Lattice gas on the hcp lattice, with a hard core, V₁′, V₂, V₄ and V₄′

The infinite hcp lattice consists of the integer points (x, y, z) with x − y ≡ 0 mod 3 for even z and x − y ≡ 1 mod 3 for odd z, with metric R² = x² + xy + y² + 2z². Each site has an occupation n = 0 or 1, and H = Σ V nᵢnⱼ, counting each pair once, with couplings labelled by symmetry class. No two particles may form a pair of class 1.

class | R² | example | pairs per site
1 | 3 | (0,0,0) to (1,1,0), Δz = 0 | 3
1′ | 3 | (0,0,0) to (1,0,1), Δz = ±1 | 3
2 | 6 | (0,0,0) to (0,2,1) | 3
4 | 9 | (0,0,0) to (2,1,1), Δz = ±1 | 6
4′ | 9 | (0,0,0) to (3,0,0), Δz = 0 | 3

Bound the least energy per site E₀ at each density θ from 0 to close packing, for (V₁′, V₂, V₄, V₄′) = (8, −3, 1, 2), (8, 7, −1, 1), (8, 1, −1, −2), (3, −1, 3, −2), (10, 3, 2, −3), (10, 6, −5, −1), (8, 2, 3, 1), (6, 4, 1, 2) and (8, 4, 1, 2).

With spatial averages θ = ⟨n⟩ and P = ⟨nᵢnⱼ⟩, the energy per site is E = 3V₁′P₁′ + 3V₂P₂ + 6V₄P₄ + 3V₄′P₄′. An inequality that holds in every state of a small cluster can be averaged over all the cluster's symmetry images. That makes it a linear constraint on these moments in any configuration, periodic or not. Below, a, b, c, … are the values on a cluster's sites, in order, and brackets give the classes of their pairs. Coexisting domains of two structures attain the chord between their points (θ, E). Kanamori's method proves a chord to be E₀ by writing E minus the chord as a sum of nonnegative terms.

For (8, −3, 1, 2), E = 24P₁′ − 9P₂ + 6P₄ + 6P₄′. A search of periodic cells suggests these structures, with moments (θ, P₁′, P₂, P₄, P₄′):
I: the empty lattice; (0, 0, 0, 0, 0); E = 0
II: particles only at (0,0,0), (0,2,1), with periods (0,0,2), (2,2,0), (−2,4,0) (8-site cell, D0₁₉ order); (1/4, 0, 1/4, 0, 0); E = −9/4
III: particles only where y ≡ 0 mod 3 (6-site cell, space group Cmcm); (1/3, 1/9, 1/9, 1/9, 1/3); E = 13/3

On the right triangle a (0,0,0), b (3,0,0), c (1,0,1) [ac in class 1′; bc in 2; ab in 4′], the integer N = a−b+c has ⟨N⟩ = θ and ⟨N²⟩ = 3θ + 2P₁′ − 2P₂ − 2P₄′, so N(N−1) ≥ 0 gives L₁ = θ + P₁′ − P₂ − P₄′ ≥ 0.
Chord I–II is exact, as E + 9θ = 9L₁ + 15P₁′ + 6P₄ + 15P₄′ ≥ 0.
On the triangle a (0,0,0), b (3,0,0), c (0,2,1) [ac in 2; bc in 4; ab in 4′], (b+c−a)(b+c−a−1) ≥ 0 gives L₂ = θ − P₂ + P₄ − P₄′ ≥ 0.
On the rhombus a (2,−1,0), b (0,0,0), c (3,0,0), d (1,1,0) [ab, ac, ad, bd, cd excluded; bc in 4′], N = a+b+c+d has ⟨N⟩ = 4θ and ⟨N²⟩ = 4θ + 2P₄′, so (N−1)(N−2) ≥ 0 gives L₃ = 1 − 4θ + P₄′ ≥ 0.
On the regular tetrahedron a (2,−1,0), b (0,0,0), c (1,1,0), d (1,0,1) [ab, ac, bc excluded; ad, bd, cd in 1′], N = a+b+c+d has ⟨N⟩ = 4θ and ⟨N²⟩ = 4θ + 6P₁′, so (N−1)(N−2) ≥ 0 gives L₄ = 1 − 4θ + 3P₁′ ≥ 0.
Chord II–III is exact, as E − (79θ − 22) = 3L₁ + 6L₂ + 15L₃ + 7L₄ ≥ 0.
On the sites of L₂, (a−b+c)(a−b+c−1) ≥ 0 gives L₅ = θ + P₂ − P₄ − P₄′ ≥ 0.
Also 1/3 − θ = (1/6)L₂ + (1/3)L₃ + (1/6)L₅, so III is close-packed.

So at chemical potential μ the ground state has θ = 1/4 for −9 < μ < 79. A linear program at fixed θ also bounds E₀, starting from the range that the one-site moment leaves each term alone (Fréchet's inequalities). The table gives its bound at the θ of II and III as larger clusters are admitted, and the worst gap there, relative to |E| = 13/3 of III.

θ | 1/4 | 1/3 | gap
each term alone (Fréchet) | −9/4 | −3 | 169%
plus L on ≤ 3 sites | −9/4 | −3 | 169%
plus L on ≤ 4 sites | −9/4 | 13/3 | 0

For (8, 7, −1, 1), E = 24P₁′ + 21P₂ − 6P₄ + 3P₄′. The candidates are:
I: θ = 0, E = 0
IV: particles only where 4x − y ≡ 0, 7 mod 18 (12-site cell, space group P2₁/m); (1/6, 0, 0, 1/12, 0); E = −1/2
V: particles only at (0,0,0), (2,1,1), with periods (0,0,2), (2,2,0), (−2,4,0) (8-site cell, space group Cmcm); (1/4, 1/12, 0, 1/12, 0); E = 3/2
III: θ = 1/3, E = 16/3

On the tetrahedron a (0,0,0), b (1,1,0), c (−1,2,0), d (0,−1,1) [ab, ac, bc excluded; ad in 1′; bd, cd in 4], N = a+b+c−d has ⟨N⟩ = 2θ and ⟨N²⟩ = 4θ − 2P₁′ − 4P₄, so N(N−1) ≥ 0 gives L₆ = θ − P₁′ − 2P₄ ≥ 0.
Chord I–IV is exact, as E + 3θ = 3L₆ + 27P₁′ + 21P₂ + 3P₄′ ≥ 0.
On the regular octahedron a (0,0,0), b (1,1,0), c (−1,2,0), d (1,0,1), e (−1,1,1), f (0,2,1) [ab, ac, bc, de, df, ef excluded; ad, ae, bd, bf, ce, cf in 1′; af, be, cd in 2], N = a+b+c+d+e+f has ⟨N⟩ = 6θ and ⟨N²⟩ = 6θ + 12P₁′ + 6P₂, so (N−1)(N−2) ≥ 0 gives L₇ = 1 − 6θ + 6P₁′ + 3P₂ ≥ 0.
Chord IV–V is exact, as E − (24θ − 9/2) = 3L₆ + (9/2)L₇ + (15/2)P₂ + 3P₄′ ≥ 0.
On the sites of L₄, N = a+b+c−d has ⟨N⟩ = 2θ and ⟨N²⟩ = 4θ − 6P₁′, so N(N−1) ≥ 0 gives L₈ = θ − 3P₁′ ≥ 0.
Chord V–III is exact, as E − (46θ − 10) = 3L₃ + 3L₆ + 7L₇ + 5L₈ ≥ 0.
So θ = 1/6 for −3 < μ < 24 and θ = 1/4 for 24 < μ < 46. At θ = 1/3 the linear program's bound, with Fréchet's inequalities always kept, drops from 16/3 to 13/3 without L₃, 11/3 without L₇ and 5 without L₈. No other single L matters there.

For (8, 1, −1, −2), E = 24P₁′ + 3P₂ − 6P₄ − 6P₄′. The candidates are:
I: θ = 0, E = 0
VI: particles only where 2x + 3z ≡ 1 mod 6 (6-site cell, space group P-62m); (1/6, 0, 0, 0, 1/6); E = −1
VII: particles only where y + 2z ≡ 0 mod 4 (8-site cell, space group Pmmn); (1/4, 0, 1/6, 1/12, 1/12); E = −1/2
III: θ = 1/3, E = 1/3

On the tetrahedron a (0,0,0), b (0,3,0), c (1,0,1), d (−1,1,1) [cd excluded; ac, ad in 1′; bc, bd in 4; ab in 4′], N = a−b+c+d has ⟨N⟩ = 2θ and ⟨N²⟩ = 4θ + 4P₁′ − 4P₄ − 2P₄′, so N(N−1) ≥ 0 gives L₉ = θ + 2P₁′ − 2P₄ − P₄′ ≥ 0.
Chord I–VI is exact, as E + 6θ = L₁ + 4L₅ + L₉ + 21P₁′ ≥ 0.
Chord VI–VII is exact, as E − (6θ − 2) = 3L₁ + 2L₇ + 3L₉ + 3P₁′ ≥ 0.
Chord VII–III is exact, as E − (10θ − 3) = 3L₁ + L₄ + 2L₇ + 3L₉ ≥ 0.
So θ = 1/6 for −6 < μ < 6 and θ = 1/4 for 6 < μ < 10. At θ = 1/6 the linear program's bound drops from −1 to −9/8 without L₉. No other single L matters there.

For (3, −1, 3, −2), E = 9P₁′ − 3P₂ + 18P₄ − 6P₄′. The candidates are:
I: θ = 0, E = 0
VI: θ = 1/6, E = −1
II: θ = 1/4, E = −3/4
III: θ = 1/3, E = 2/3

Chord I–VI is exact, as E + 6θ = 6L₁ + 3P₁′ + 3P₂ + 18P₄ ≥ 0.
On a (0,0,0), b (1,1,0), c (−1,2,0), d (1,0,1), e (2,1,1), f (0,2,1) [ab, ac, bc, de, df, ef excluded; ad, bd, be, bf, cf in 1′; af, cd in 2; ae, ce in 4], N = a+b+c+d+e+f has ⟨N⟩ = 6θ and ⟨N²⟩ = 6θ + 10P₁′ + 4P₂ + 4P₄, so (N−1)(N−2) ≥ 0 gives L₁₀ = 1 − 6θ + 5P₁′ + 2P₂ + 2P₄ ≥ 0.
Chord VI–II is exact, as E − (3θ − 3/2) = (3/2)L₁ + (9/2)L₂ + (3/2)L₁₀ + (21/2)P₄ ≥ 0.
On a (0,0,0), b (0,3,0), c (1,0,1), d (−1,1,1), e (0,2,1) [cd, ce, de excluded; ac, ad, be in 1′; ae in 2; bc, bd in 4; ab in 4′], N = b+c+d+e−a has ⟨N⟩ = 3θ and ⟨N²⟩ = 5θ − 2P₁′ − 2P₂ + 4P₄ − 2P₄′, so N(N−1) ≥ 0 gives L₁₁ = θ − P₁′ − P₂ + 2P₄ − P₄′ ≥ 0.
Chord II–III is exact, as E − (17θ − 5) = 4L₂ + (7/3)L₃ + (8/3)L₁₀ + (13/3)L₁₁ ≥ 0.
So θ = 1/6 for −6 < μ < 3 and θ = 1/4 for 3 < μ < 17.

For (10, 3, 2, −3), E = 30P₁′ + 9P₂ + 12P₄ − 9P₄′. The candidates are:
I: θ = 0, E = 0
VI: θ = 1/6, E = −3/2
III: θ = 1/3, E = 8/3

Chord I–VI is exact, as E + 9θ = 9L₁ + 21P₁′ + 18P₂ + 12P₄ ≥ 0.
Chord VI–III is exact, as E − (25θ − 17/3) = (9/4)L₁ + (1/2)L₅ + (17/3)L₇ + (25/4)L₁₁ ≥ 0.
So θ = 1/6 for −9 < μ < 25.

For (10, 6, −5, −1), E = 30P₁′ + 18P₂ − 30P₄ − 3P₄′. The candidates are:
I: θ = 0, E = 0
IV: θ = 1/6, E = −5/2
III: θ = 1/3, E = 1

Chord I–IV is exact, as E + 15θ = 12L₆ + 3L₉ + 36P₁′ + 18P₂ ≥ 0.
Chord IV–III is exact, as E − (21θ − 6) = 12L₆ + 6L₇ + 3L₉ ≥ 0.
So θ = 1/6 for −15 < μ < 21. At θ = 1/6 the linear program's bound drops from −5/2 to −11/4 without L₉. No other single L matters there.

For (8, 2, 3, 1), E = 24P₁′ + 6P₂ + 18P₄ + 3P₄′. The candidates are:
I: θ = 0, E = 0
VIII: particles only at (1,0,1), with periods (0,0,2), (2,2,0), (−2,4,0) (8-site cell, space group P-6m2); (1/8, 0, 0, 0, 0); E = 0
II: θ = 1/4, E = 3/2
III: θ = 1/3, E = 19/3

Chord I–VIII is exact, as E = 24P₁′ + 6P₂ + 18P₄ + 3P₄′ ≥ 0.
On a (0,0,0), b (1,1,0), c (−1,2,0), d (0,3,0), e (1,0,1), f (−1,1,1), g (2,1,1), k (0,2,1) [ab, ac, bc, bd, cd, ef, eg, ek, fk, gk excluded; ae, af, be, bg, bk, cf, ck, dk in 1′; ak, bf, ce, dg in 2; ag, cg, de, df in 4; ad, fg in 4′], N = a+b+c+d+e+f+g+k has ⟨N⟩ = 8θ and ⟨N²⟩ = 8θ + 16P₁′ + 8P₂ + 8P₄ + 4P₄′, so (N−1)(N−2) ≥ 0 gives L₁₂ = 1 − 8θ + 8P₁′ + 4P₂ + 4P₄ + 2P₄′ ≥ 0.
Chord VIII–II is exact, as E − (12θ − 3/2) = (3/2)L₁₂ + 12P₁′ + 12P₄ ≥ 0.
Chord II–III is exact, as E − (58θ − 13) = 7L₃ + L₄ + 5L₁₀ + 4L₁₁ ≥ 0.
So θ = 1/8 for 0 < μ < 12 and θ = 1/4 for 12 < μ < 58. At θ = 1/3 the linear program's bound drops from 19/3 to 4 without L₃. No other single L matters there.

For (6, 4, 1, 2), E = 18P₁′ + 12P₂ + 6P₄ + 6P₄′. The candidates are:
I: θ = 0, E = 0
VIII: θ = 1/8, E = 0
IV: θ = 1/6, E = 1/2
V: θ = 1/4, E = 2
III: θ = 1/3, E = 6

Chord I–VIII is exact, as E = 18P₁′ + 12P₂ + 6P₄ + 6P₄′ ≥ 0.
Chord VIII–IV is exact, as E − (12θ − 3/2) = (3/2)L₁₂ + 6P₁′ + 6P₂ + 3P₄′ ≥ 0.
Chord IV–V is exact, as E − (18θ − 5/2) = 2L₆ + (5/2)L₁₂ + 2P₂ + P₄′ ≥ 0.
On a (2,−1,0), b (0,0,0), c (3,0,0), d (1,1,0), e (−1,2,0), f (2,2,0), g (0,3,0), k (1,0,1), l (0,2,1), add these lines, whose means follow the arrows:
  −2(a + b + c + e + f + g) − 4d → −16θ
  −(ak + bk + el + gl) → −4P₁′
  al + cl + fk + gk → 4P₄
  ae + bc + bg + ef → 4P₄′
Over 57 allowed states the least sum is −4, so L₁₃ = 1 − 4θ − P₁′ + P₄ + P₄′ ≥ 0.
Chord V–III is exact, as E − (48θ − 10) = 4L₇ + 6L₁₃ ≥ 0.
So θ = 1/8 for 0 < μ < 12, θ = 1/6 for 12 < μ < 18 and θ = 1/4 for 18 < μ < 48.

For (8, 4, 1, 2), E = 24P₁′ + 12P₂ + 6P₄ + 6P₄′. The candidates are:
I: θ = 0, E = 0
VIII: θ = 1/8, E = 0
IV: θ = 1/6, E = 1/2
V: θ = 1/4, E = 5/2
IX: particles only at (0,0,0), (2,2,0), (4,4,0), (1,0,1), (4,0,1), (1,3,1), (4,3,1), with periods (0,0,2), (6,0,0), (0,6,0) (24-site cell, space group P-62m); (7/24, 1/12, 1/12, 1/12, 1/6); E = 9/2
III: θ = 1/3, E = 20/3

Chord I–VIII is exact, as E = 24P₁′ + 12P₂ + 6P₄ + 6P₄′ ≥ 0.
Chord VIII–IV is exact, as E − (12θ − 3/2) = (3/2)L₁₂ + 12P₁′ + 6P₂ + 3P₄′ ≥ 0.
Chord IV–V is exact, as E − (24θ − 7/2) = 2L₇ + (3/2)L₁₂ + 3P₄′ ≥ 0.
On the sites of L₁₂, N = a+b+c+d+e+f+g+k has ⟨N⟩ = 8θ and ⟨N²⟩ = 8θ + 16P₁′ + 8P₂ + 8P₄ + 4P₄′, so (N−2)(N−3) ≥ 0 gives L₁₄ = 3 − 16θ + 8P₁′ + 4P₂ + 4P₄ + 2P₄′ ≥ 0.
Chord V–IX is exact, as E − (48θ − 19/2) = 3L₃ + 2L₇ + (3/2)L₁₄ ≥ 0.
Chord IX–III is exact, as E − (52θ − 32/3) = 4L₃ + (8/3)L₇ + 2L₁₀ + 2L₁₃ ≥ 0.
So θ = 1/8 for 0 < μ < 12, θ = 1/6 for 12 < μ < 24, θ = 1/4 for 24 < μ < 48 and θ = 7/24 for 48 < μ < 52.

The searches whose results were kept took 0.4 s, with candidate clusters and inequalities already listed.